Is there a bond in the 5gσ state of FH⁹⁺?

An electron in ℝ³ has H = −½Δ − 9/r_A − 1/r_B in atomic units, with A and B fixed R apart. In ξ = (r_A+r_B)/R and η = (r_B−r_A)/R, the level that becomes 5g in the united atom, 5gσ, has axial angular momentum m = 0, no node in ξ and 4 nodes in η. With its energy E(R), does W = E + 9/R have a well, or dip under its limit at infinite R?

Bounds are rounded outwards (lower ones down, upper ones up), with distances after "good to" rounded up. The percentage and the limit on t come from the printed numbers, and are rounded down.

1sσ, 2pσ, 3dσ, 4fσ and 5gσ never cross, so at large R they end at −81/2 (n = 1 on A), −81/8 (n = 2 on A), −9/2 (n = 3 on A), −81/32 (n = 4 on A) and −81/50 (n = 5 on A), 5gσ with parabolic numbers n₁ = 0, n₂ = 4. There W ≈ −81/50 + 8/R − 10/(3R²) − 100/(9R³) (uncertified), which repels at long range through the charges 1 and 8 of the fragments.

With E = −2p²/R², 2r_Ar_B(H−E) is the sum of X = −∂(ξ²−1)∂ + p²(ξ²−1) − 10Rξ on ξ > 1 and Y = −∂(1−η²)∂ + p²(1−η²) − 8Rη on |η| < 1. X's lowest eigenvalue α and Y's fifth β grow with p and cancel at the level, so 5gσ lies above a trial energy exactly when α + β > 0 there. On Laguerre and Legendre series, X and Y are diagonal plus a sum of squares. Dropping the squares beyond a cut gives exact floors under α and β, and zeroing the coefficients beyond it gives ceilings. At R = 3.4, cuts at N Laguerre and L Legendre terms give:
N | L | W ≥ | W ≤ | above −81/50?
2 | 6 | −0.74 | 0.75 | yes
2 | 8 | −0.05 | 0.33 | yes
3 | 10 | 0.23 | 0.25 | yes

By the virial theorem the product RE falls as R grows, with slope −⟨−½Δ⟩. So a floor under E at R keeps W ≥ −81/50 inwards as far as (RE + 9)/(−81/50). From R = 50:
E(50) ≥ −1.65, so RW ≥ 50×(−1.65) + 9 = −73.5, good to 45.4.
E(45.4) ≥ −1.65, so RW ≥ 45.4×(−1.65) + 9 = −65.91, good to 40.7.
E(40.7) ≥ −1.65, so RW ≥ 40.7×(−1.65) + 9 = −58.155, good to 35.9.
E(35.9) ≥ −1.66, so RW ≥ 35.9×(−1.66) + 9 = −50.594, good to 31.3.
E(31.3) ≥ −1.66, so RW ≥ 31.3×(−1.66) + 9 = −42.958, good to 26.6.
E(26.6) ≥ −1.67, so RW ≥ 26.6×(−1.67) + 9 = −35.422, good to 21.9.
E(21.9) ≥ −1.68, so RW ≥ 21.9×(−1.68) + 9 = −27.792, good to 17.2.
E(17.2) ≥ −1.7, so RW ≥ 17.2×(−1.7) + 9 = −20.24, good to 12.5.
E(12.5) ≥ −1.73, so RW ≥ 12.5×(−1.73) + 9 = −12.625, good to 7.8.
E(7.8) ≥ −1.86, so RW ≥ 7.8×(−1.86) + 9 = −5.508, good to 3.4.
E(3.4) ≥ −2.41, so RW ≥ 3.4×(−2.41) + 9 = 0.806, which isn't negative.
These 11 steps (0.1 s) prove W ≥ −81/50 for all R ≤ 50. They exclude neither a well above −81/50 nor one beyond 50. The 8/R alone would allow steps of 8/(81/50) ≈ 4.94; the first is 4.6, and the shortest but the last 4.4.

At R = 3.4, E ≤ −2.402 lies at least 0.782 under −81/50, which is at least 29.5% of the repulsion 9/3.4. Multiplying both charges by t and dividing R by t multiplies E by t² and the repulsion by t³, so 5gσ would dip under its limit for t < 0.295.